Energy bounds for the spin-½ Heisenberg–XX chain with silver-mean bonds

An infinite chain has spins Sₙ of length ½ (ħ = 1). A bond of type A adds 0.5 Sₙ·Sₙ₊₁ to H, and one of type B adds SˣₙSˣₙ₊₁ + SʸₙSʸₙ₊₁. The letters are those of the infinite word that A → AAB, B → A generates. Bound the ground-state energy per site, e.

Bounds are rounded outwards (lower ones down, upper ones up). Gaps come from the printed bounds.

The word begins AABAABAAABAABAAABAABAABA. The letter counts transform by [[2, 1], [1, 0]], with leading eigenvalue 1 + √2, so A and B have frequencies √2/2 and (2 − √2)/2. Counting longer words in the substituted ones gives theirs likewise. Share each term equally among the windows of three spins that hold it. H is the sum of the windows' operators, so e is at least the mean of their lowest levels.

bonds | frequency | operator | lowest level
AA | −1 + √2 | 0.25 S₁·S₂ + 0.25 S₂·S₃ | −0.25
AB | (2 − √2)/2 | 0.25 S₁·S₂ + 0.5 (Sˣ₂Sˣ₃ + Sʸ₂Sʸ₃) | −0.3004
BA | (2 − √2)/2 | 0.5 (Sˣ₁Sˣ₂ + Sʸ₁Sʸ₂) + 0.25 S₂·S₃ | −0.3004

So e ≥ −0.2796.

On five spins equal shares give −0.2695. Shares may depend on the word, if they still add up along the chain. These optimized and rounded ones do better:

bonds | frequency | operator | lowest level
AAAB | (−4 + 3√2)/2 | 0.05 S₁·S₂ + 0.15 S₂·S₃ + 0.15 S₃·S₄ + 0.1 (Sˣ₄Sˣ₅ + Sʸ₄Sʸ₅) | −0.1966
AABA | (2 − √2)/2 | 0.1 S₁·S₂ + 0.2 S₂·S₃ + 0.4 (Sˣ₃Sˣ₄ + Sʸ₃Sʸ₄) + 0.1 S₄·S₅ | −0.3189
ABAA | (2 − √2)/2 | 0.1 S₁·S₂ + 0.4 (Sˣ₂Sˣ₃ + Sʸ₂Sʸ₃) + 0.2 S₃·S₄ + 0.1 S₄·S₅ | −0.3189
BAAA | (−4 + 3√2)/2 | 0.1 (Sˣ₁Sˣ₂ + Sʸ₁Sʸ₂) + 0.15 S₂·S₃ + 0.15 S₃·S₄ + 0.05 S₄·S₅ | −0.1966
BAAB | 3 − 2√2 | 0.1 (Sˣ₁Sˣ₂ + Sʸ₁Sʸ₂) + 0.1 S₂·S₃ + 0.1 S₃·S₄ + 0.1 (Sˣ₄Sˣ₅ + Sʸ₄Sʸ₅) | −0.1587

So e ≥ −0.2618.

From above, cut the chain into blocks in symmetrized ground states, so that cut bonds average to zero. For example, open blocks have ground energies −0.375 for A, −0.500 for B, −0.808 for AAA, −0.925 for AAB and −0.873 for ABA. Optimized cuts give e ≤ −0.207 for blocks of up to 2 spins, −0.227 for 4, −0.233 for 6, −0.237 for 8, −0.239 for 10, −0.241 for 12 and −0.242 for 14. With up to six, the main blocks are ABAAB (42% of the spins), BAAAB (18%) and AABA (15%). After 8 substitutions A and B become blocks of 1393 and 577 spins that tile the chain with the frequencies of A and B. On them, matrix-product states of bond dimension 16 have energies of at most −345.74 and −143.05, so the mean energy over the mean length gives e ≤ −0.2481.

In the optimized lower bounds below, each window may pass to the next any operator on their common spins, which can beat the shares printed above. A gap is the distance to −0.2481, as a fraction of |e| ≈ 0.2481.

spins | words | equal shares | gap | optimized | gap | time
3 | 3 | −0.2796 | 13% | −0.2796 | 13% | 0.09 s
4 | 4 | −0.299 | 21% | −0.278 | 12% | 0.2 s
5 | 5 | −0.2695 | 8.6% | −0.261 | 5.2% | 0.4 s
6 | 6 | −0.278 | 12% | −0.261 | 5.2% | 1 s
7 | 7 | −0.265 | 6.8% | −0.2549 | 2.7% | 8 s

Hence −0.2549 ≤ e ≤ −0.2481. The lower bound comes from the optimized windows of seven spins in this table, by a separate certificate that is not printed.